Interstitial ordering on the honeycomb lattice, with V₁, V₂, V₃, V₄ and V₅

The infinite honeycomb lattice consists of the integer points (x, y) with x − y not divisible by 3, with metric R² = x² + xy + y². Each site has an occupation n = 0 or 1, and H = Σ V nᵢnⱼ, counting each pair once, with couplings labelled by symmetry class. The particles model guest atoms in one gallery of prismatic sites, ignoring any lower symmetry of the host.

class | R² | example | pairs per site
1 | 1 | (1,0) to (0,1) | 3/2
2 | 3 | (2,0) to (0,1) | 3
3 | 4 | (−1,0) to (1,0) | 3/2
4 | 7 | (−2,0) to (0,1) | 3
5 | 9 | (−2,0) to (1,0) | 3

Bound the least energy per site E₀ at each filling θ from 0 to 1/2, for (V₁, V₂, V₃, V₄, V₅) = (3, 1, −2, −1, 1), (5, 1, 1, 1, −1), (6, 5, 4, −2, 6) and (6, 2, −1, −1, 1).

With spatial averages θ = ⟨n⟩ and P = ⟨nᵢnⱼ⟩, the energy per site is E = (3/2)V₁P₁ + 3V₂P₂ + (3/2)V₃P₃ + 3V₄P₄ + 3V₅P₅. An inequality that holds in every state of a small cluster can be averaged over all the cluster's symmetry images. That makes it a linear constraint on these moments in any configuration, periodic or not. Below, a, b, c, … are the values on a cluster's sites, in order, and brackets give the classes of their pairs. Coexisting domains of two structures attain the chord between their points (θ, E). Kanamori's method proves a chord to be E₀ by writing E minus the chord as a sum of nonnegative terms.

For (3, 1, −2, −1, 1), E = (9/2)P₁ + 3P₂ − 3P₃ − 3P₄ + 3P₅. A search of periodic cells suggests these structures, with moments (θ, P₁, P₂, P₃, P₄, P₅):
I: the empty lattice; (0, 0, 0, 0, 0, 0); E = 0
II: particles only at (0,1), (2,1), with periods (2,2), (−2,4) (8-site 2×2 cell); (1/4, 0, 0, 1/4, 0, 0); E = −3/4
III: particles only where x − y ≡ 1, 5 mod 9 (6-site cell); (1/3, 0, 1/9, 1/9, 2/9, 0); E = −2/3
IV: particles only where x + y ≡ 0 mod 2 (4-site cell); (1/2, 1/6, 1/6, 1/2, 1/6, 1/6); E = −1/4

On the triangle a (−1,0), b (2,0), c (0,2) [bc in class 3; ac in 4; ab in 5], the integer N = a+b−c has ⟨N⟩ = θ and ⟨N²⟩ = 3θ − 2P₃ − 2P₄ + 2P₅, so N(N−1) ≥ 0 gives L₁ = θ − P₃ − P₄ + P₅ ≥ 0.
Chord I–II is exact, as E + 3θ = 3L₁ + (9/2)P₁ + 3P₂ ≥ 0.
On the centred triangle a (1,−1), b (1,0), c (2,0), d (0,1) [ab, bc, bd in 1; ac, ad, cd in 2], N = a+b+c+d has ⟨N⟩ = 4θ and ⟨N²⟩ = 4θ + 6P₁ + 6P₂, so (N−1)(N−2) ≥ 0 gives L₂ = 1 − 4θ + 3P₁ + 3P₂ ≥ 0.
Chord II–III is exact, as E − (θ − 1) = 3L₁ + L₂ + (3/2)P₁ ≥ 0.
On (0,1), (3,1), (0,4) [all pairs in class 5], (a+b+c−1)(a+b+c−2) ≥ 0 gives L₃ = 1 − 3θ + 3P₅ ≥ 0.
On a (1,−1), b (1,0), c (2,0), d (−1,1), e (0,2) [ab, bc in 1; ac, bd, be, de in 2; ad, ce in 3; ae, cd in 4], N = a+b+c−d−e has ⟨N⟩ = θ and ⟨N²⟩ = 5θ + 4P₁ − 4P₃ − 4P₄, so N(N−1) ≥ 0 gives L₄ = θ + P₁ − P₃ − P₄ ≥ 0.
Chord III–IV is exact, as E − ((5/2)θ − 3/2) = (3/2)L₁ + L₂ + (1/2)L₃ + (3/2)L₄ ≥ 0.

So at chemical potential μ the ground state has θ = 1/4 for −3 < μ < 1 and θ = 1/3 for 1 < μ < 5/2. A linear program at fixed θ also bounds E₀, starting from the range that the one-site moment leaves each term alone (Fréchet's inequalities). The table gives its bound at the θ of II, III and IV as larger clusters are admitted, and the worst gap there, relative to the 11/8 by which IV beats a random arrangement with the same θ, which has E = 9/8.

θ | 1/4 | 1/3 | 1/2 | gap
each term alone (Fréchet) | −3/2 | −2 | −3 | 200%
plus L on ≤ 3 sites | −3/4 | −1 | −3/2 | 91%
plus L on ≤ 4 sites | −3/4 | −2/3 | −1/2 | 18%
plus L on ≤ 5 sites | −3/4 | −2/3 | −1/4 | 0

For (5, 1, 1, 1, −1), E = (15/2)P₁ + 3P₂ + (3/2)P₃ + 3P₄ − 3P₅. The candidates are:
I: θ = 0, E = 0
V: particles only at (1,0), with periods (3,0), (0,3) (6-site √3×√3 cell); (1/6, 0, 0, 0, 0, 1/6); E = −1/2
VI: particles only at (2,0), (0,1), with periods (3,0), (0,3) (6-site √3×√3 cell); (1/3, 0, 1/6, 0, 0, 1/3); E = −1/2
VII: particles only where x − y ≡ 2 mod 3 (2-site cell); (1/2, 0, 1/2, 0, 0, 1/2); E = 0

On (−1,0), (1,0), (2,0) [bc in 1; ab in 3; ac in 5], (b+c−a)(b+c−a−1) ≥ 0 gives L₅ = θ + P₁ − P₃ − P₅ ≥ 0.
Chord I–V is exact, as E + 3θ = 3L₅ + (9/2)P₁ + 3P₂ + (9/2)P₃ + 3P₄ ≥ 0.
On the regular hexagon a (1,0), b (2,0), c (0,1), d (2,1), e (0,2), f (1,2) [ab, ac, bd, ce, df, ef in 1; ad, ae, bc, bf, cf, de in 2; af, be, cd in 3], N = a+b+c+d+e+f has ⟨N⟩ = 6θ and ⟨N²⟩ = 6θ + 12P₁ + 12P₂ + 6P₃, so (N−1)(N−2) ≥ 0 gives L₆ = 1 − 6θ + 6P₁ + 6P₂ + 3P₃ ≥ 0.
Chord V–VI is exact, as E + 1/2 = 3L₅ + (1/2)L₆ + (3/2)P₁ + 3P₃ + 3P₄ ≥ 0.
On the rectangle a (0,−1), b (−1,0), c (1,0), d (0,1) [ab, cd in 1; ac, bd in 2; ad, bc in 3], N = a+b+c+d has ⟨N⟩ = 4θ and ⟨N²⟩ = 4θ + 4P₁ + 4P₂ + 4P₃, so (N−1)(N−2) ≥ 0 gives L₇ = 1 − 4θ + 2P₁ + 2P₂ + 2P₃ ≥ 0.
Chord VI–VII is exact, as E − (3θ − 3/2) = 3L₅ + (3/2)L₇ + (3/2)P₁ + (3/2)P₃ + 3P₄ ≥ 0.
So θ = 1/6 for −3 < μ < 0 and θ = 1/3 for 0 < μ < 3. At θ = 1/2 the linear program's bound, with Fréchet's inequalities always kept, drops from 0 to −1/4 without L₅ and −1/2 without L₇. No other single L matters there.

For (6, 5, 4, −2, 6), E = 9P₁ + 15P₂ + 6P₃ − 6P₄ + 18P₅. The candidates are:
I: θ = 0, E = 0
VIII: particles only where 4x − y ≡ 1, 8 mod 18 (12-site cell); (1/6, 0, 0, 0, 1/12, 0); E = −1/2
IX: particles only at (1,−4), (−1,0), (0,1), (5,1), (0,2), (1,3), with periods (3,3), (6,−6) (24-site cell); (1/4, 1/18, 1/36, 0, 5/36, 0); E = 1/12
X: particles only at (2,−3), (2,−2), (4,−1), (1,0), (0,1), (5,1), (6,1), (−3,2), (−2,2), (3,2), (2,3), (−1,4), (1,5), (1,6), with periods (5,5), (−5,10) (50-site 5×5 cell); (7/25, 2/25, 1/25, 0, 4/25, 0); E = 9/25
III: θ = 1/3, E = 1
XI: particles only where x − y ≡ 1, 2 mod 6 (4-site cell); (1/2, 1/3, 1/6, 0, 1/3, 1/6); E = 13/2

On (1,0), (3,1), (0,2) [ac in 2; ab, bc in 4], (a−b+c)(a−b+c−1) ≥ 0 gives L₈ = θ + P₂ − 2P₄ ≥ 0.
Chord I–VIII is exact, as E + 3θ = 3L₈ + 9P₁ + 12P₂ + 6P₃ + 18P₅ ≥ 0.
On a (0,−1), b (1,0), c (2,0), d (−1,1) [bc in 1; ab, ad, bd in 2; ac, cd in 4], N = a+b−c+d has ⟨N⟩ = 2θ and ⟨N²⟩ = 4θ − 2P₁ + 6P₂ − 4P₄, so N(N−1) ≥ 0 gives L₉ = θ − P₁ + 3P₂ − 2P₄ ≥ 0.
Chord VIII–IX is exact, as E − (7θ − 5/3) = (5/3)L₆ + 2L₈ + L₉ + P₃ + 18P₅ ≥ 0.
On a (0,−1), b (1,−1), c (−1,0), d (1,0), e (2,0), f (−1,1), g (0,1), k (2,1), l (0,2), m (1,2), add these lines, whose means follow the arrows:
  −2(d + g) → −4θ
  2dg − (ac + km) → 0, in class 1
  2(ad + af + bc + be + bg + cg + df + dk + dl + eg + em + fl + gm + kl) → 28P₂
  −(bf + el) → −2P₃
  −2(ae + bk + bl + cl + ef + fm) → −12P₄
  2(al + bm + ce + fk) → 8P₅
Over 2¹⁰ states the least sum is −2, so L₁₀ = 1 − 2θ + 14P₂ − P₃ − 6P₄ + 4P₅ ≥ 0.
On a (2,−2), b (0,−1), c (1,−1), d (3,−1), e (1,0), f (2,0), g (−1,1), k (0,1), l (2,1), m (0,2), add:
  −2(c + f + k) − 3(a + b + d + g + l + m) − 6e → −30θ
  3(ac + bc + ce + df + ef + ek + fl + gk + km) → 27P₁
  4(ad + bg + lm) + 3(ae + be + de + eg + el + em) → 30P₂
  3(af + bk + cd + cg + fm + kl) → 18P₃
  −(ak + bf + cl + cm + dk + fg) → −6P₄
  3(ag + al + bd + bm + dm + gl) → 18P₅
Over 2¹⁰ states the least sum is −6, so L₁₁ = 2 − 10θ + 9P₁ + 10P₂ + 6P₃ − 2P₄ + 6P₅ ≥ 0.
Chord IX–X is not proved: E − ((83/9)θ − 154/69) = (14/207)L₆ + (232/207)L₈ + (25/69)L₉ + (4/23)L₁₀ + (206/207)L₁₁ + (34/3)P₅ ≥ 0 falls 2/207 short, at moments (6/23, 4/69, 2/69, 1/69, 10/69, 0) for which no structure was found.
On the centred triangle a (−1,0), b (2,0), c (0,1), d (−1,3) [ac, bc, cd in 2; ab, ad, bd in 5], N = a+b+c+d has ⟨N⟩ = 4θ and ⟨N²⟩ = 4θ + 6P₂ + 6P₅, so (N−1)(N−2) ≥ 0 gives L₁₂ = 1 − 4θ + 3P₂ + 3P₅ ≥ 0.
Chord X–III is exact, as E − (12θ − 3) = 2L₈ + L₁₁ + L₁₂ + 9P₅ ≥ 0.
On the sites of L₆, N = a+b+c+d+e+f has ⟨N⟩ = 6θ and ⟨N²⟩ = 6θ + 12P₁ + 12P₂ + 6P₃, so (N−2)(N−3) ≥ 0 gives L₁₃ = 1 − 4θ + 2P₁ + 2P₂ + P₃ ≥ 0.
On a (0,−1), b (1,−1), c (−1,0), d (1,0), e (2,0), f (−1,1), g (0,1), k (0,2), add:
  2(e + k) − (a + b + c + d + f + g) → −2θ
  ab + ac + bd + cf + dg + fg − (de + gk) → 4P₁
  ad + af + bc + bg + cg + df − (be + dk + eg + fk) → 2P₂
  ag + bf + cd + ek → 4P₃
  −(ae + bk + ck + ef) → −4P₄
  −(ak + ce) → −2P₅
Over 2⁸ states the least sum is −1, so L₁₄ = 1 − 2θ + 4P₁ + 2P₂ + 4P₃ − 4P₄ − 2P₅ ≥ 0.
On a (2,−2), b (0,−1), c (1,−1), d (−1,0), e (1,0), f (2,0), g (−1,1), k (0,1), l (2,1), m (0,2), add:
  a + f + m − (b + c + d + k) − 2(e + g + l) → −7θ
  2bd + bc + ce + dg + ek + fl + gk → 8P₁
  2(cd + dk) + be + bg + ck + eg + el + lm − (cf + fk + gm) − 2ab → 5P₂
  2(bk + cg) + af + de + fm → 7P₃
  −(bf + dm + fg) − 2(ad + ak + cm) → −9P₄
  2al + ag + gl − df → 3P₅
Over 2¹⁰ states the least sum is −3, so L₁₅ = 3 − 7θ + 8P₁ + 5P₂ + 7P₃ − 9P₄ + 3P₅ ≥ 0.
Chord III–XI is not proved: E − (33θ − 161/16) = (67/16)L₃ + (21/16)L₈ + (33/16)L₁₂ + (23/8)L₁₃ + (9/16)L₁₄ + (1/8)L₁₅ ≥ 0 falls 1/16 short, at moments (3/8, 5/48, 1/8, 1/24, 1/4, 1/24) for which no structure was found.
So θ = 1/6 for −3 < μ < 7. This leaves out the structures next to an unproved chord. At θ = 1/2 the linear program's bound drops from 13/2 to 19/4 without L₃, 369/58 without L₈ and 6 without L₁₃. No other single L matters there.

For (6, 2, −1, −1, 1), E = 9P₁ + 6P₂ − (3/2)P₃ − 3P₄ + 3P₅. The candidates are:
I: θ = 0, E = 0
II: θ = 1/4, E = −3/8
III: θ = 1/3, E = −1/6
XII: particles only at (0,−1), (2,0), (4,0), (−1,1), (0,1), (5,1), (1,2), (0,4), with periods (3,3), (−3,6) (18-site 3×3 cell); (4/9, 2/27, 5/27, 7/27, 7/27, 1/9); E = 17/18
XIII: particles only where 4x − y ≡ 1, 4, 7, 10, 14, 17, 20, 23 mod 24 (16-site cell); (1/2, 1/8, 1/4, 7/24, 1/3, 1/6); E = 27/16

On a (1,−1), b (−1,0), c (2,0), d (0,2) [ab, ac in 2; cd in 3; ad, bd in 4; bc in 5], N = a+b+c−d has ⟨N⟩ = 2θ and ⟨N²⟩ = 4θ + 4P₂ − 2P₃ − 4P₄ + 2P₅, so N(N−1) ≥ 0 gives L₁₆ = θ + 2P₂ − P₃ − 2P₄ + P₅ ≥ 0.
Chord I–II is exact, as E + (3/2)θ = (3/2)L₁₆ + 9P₁ + 3P₂ + (3/2)P₅ ≥ 0.
Chord II–III is exact, as E − ((5/2)θ − 1) = L₂ + (3/2)L₁₆ + 6P₁ + (3/2)P₅ ≥ 0.
Chord III–XII is exact, as E − (10θ − 7/2) = L₂ + L₃ + 3L₄ + (3/2)L₁₃ ≥ 0.
On (1,0), (2,0), (0,1) [ab, ac in 1; bc in 2], (a+b+c−1)(a+b+c−2) ≥ 0 gives L₁₇ = 1 − 3θ + 2P₁ + P₂ ≥ 0.
On a (0,−2), b (0,−1), c (1,−1), d (−2,0), e (−1,0), f (1,0), g (2,0), k (0,1), l (−2,2), m (0,2), add:
  2l − (a + g) − 2(e + k) − 4(b + c + f) → −16θ
  2(bc + cf) + ab + be + de + fg + fk + km → 10P₁
  2bf + ac + bd + ce + cg + ck + fm → 8P₂
  bk + ef − (ad + dl + gm + lm) → −2P₃
  −(bl + dk + em + fl) → −4P₄
  ak + bm + df + eg → 4P₅
Over 2¹⁰ states the least sum is −6, so L₁₈ = 3 − 8θ + 5P₁ + 4P₂ − P₃ − 2P₄ + 2P₅ ≥ 0.
On a (2,−2), b (3,−2), c (0,−1), d (1,−1), e (3,−1), f (−1,0), g (1,0), k (2,0), l (−1,1), m (0,1), o (2,1), p (0,2), r (1,2), add:
  −2(d + k + m) − 4(b + f + g + r) − 6(a + c + e + l + o + p) → −58θ
  10(ab + be + cf + dg + fl + gk + gm + or + pr) + 5(ad + cd + ek + ko + lm + mp) → 120P₁
  10(ae + cl + op) + 4(ac + eo + lp) + 2(bd + bk + df + fm + kr + mr) − 5(ag + cg + eg + gl + go + gp) → 24P₂
  2(bg + fg + gr) − 6(ak + cm + de + dl + kp + mo) → −30P₃
  −6(af + am + bc + bo + ck + do + dp + em + er + fp + kl + lr) → −72P₄
  4(bm + dr + fk) + 3(al + ao + ce + cp + ep + lo) → 30P₅
  4(ap + co + el) − 4(bf + br + fr) → 0, in a further class 6, with R² = 12
Over 2¹³ states the least sum is −36, so L₁₉ = 18 − 29θ + 60P₁ + 12P₂ − 15P₃ − 36P₄ + 15P₅ ≥ 0.
On a cluster of 18 sites, optimized weights (not listed), checked on all 2¹⁸ states, give L₂₀ = 27 − 66θ + 62P₁ + 28P₂ − 6P₃ − 32P₄ + 23P₅ ≥ 0.
Chord XII–XIII is not proved: E − ((107/8)θ − 2171/434) = (239/1736)L₃ + (111/434)L₄ + (471/434)L₁₇ + (141/124)L₁₈ + (1/434)L₁₉ + (3/248)L₂₀ ≥ 0 falls 1/434 short, at moments (104/217, 68/651, 149/651, 59/217, 29/93, 95/651) for which no structure was found.
So θ = 1/4 for −3/2 < μ < 5/2 and θ = 1/3 for 5/2 < μ < 10. This leaves out the structures next to an unproved chord. At θ = 4/9 the linear program's bound drops from 17/18 to 11/12 without L₃, 557/594 without L₄ and 49/52 without L₁₃. No other single L matters there.

The searches whose results were kept took 2 s.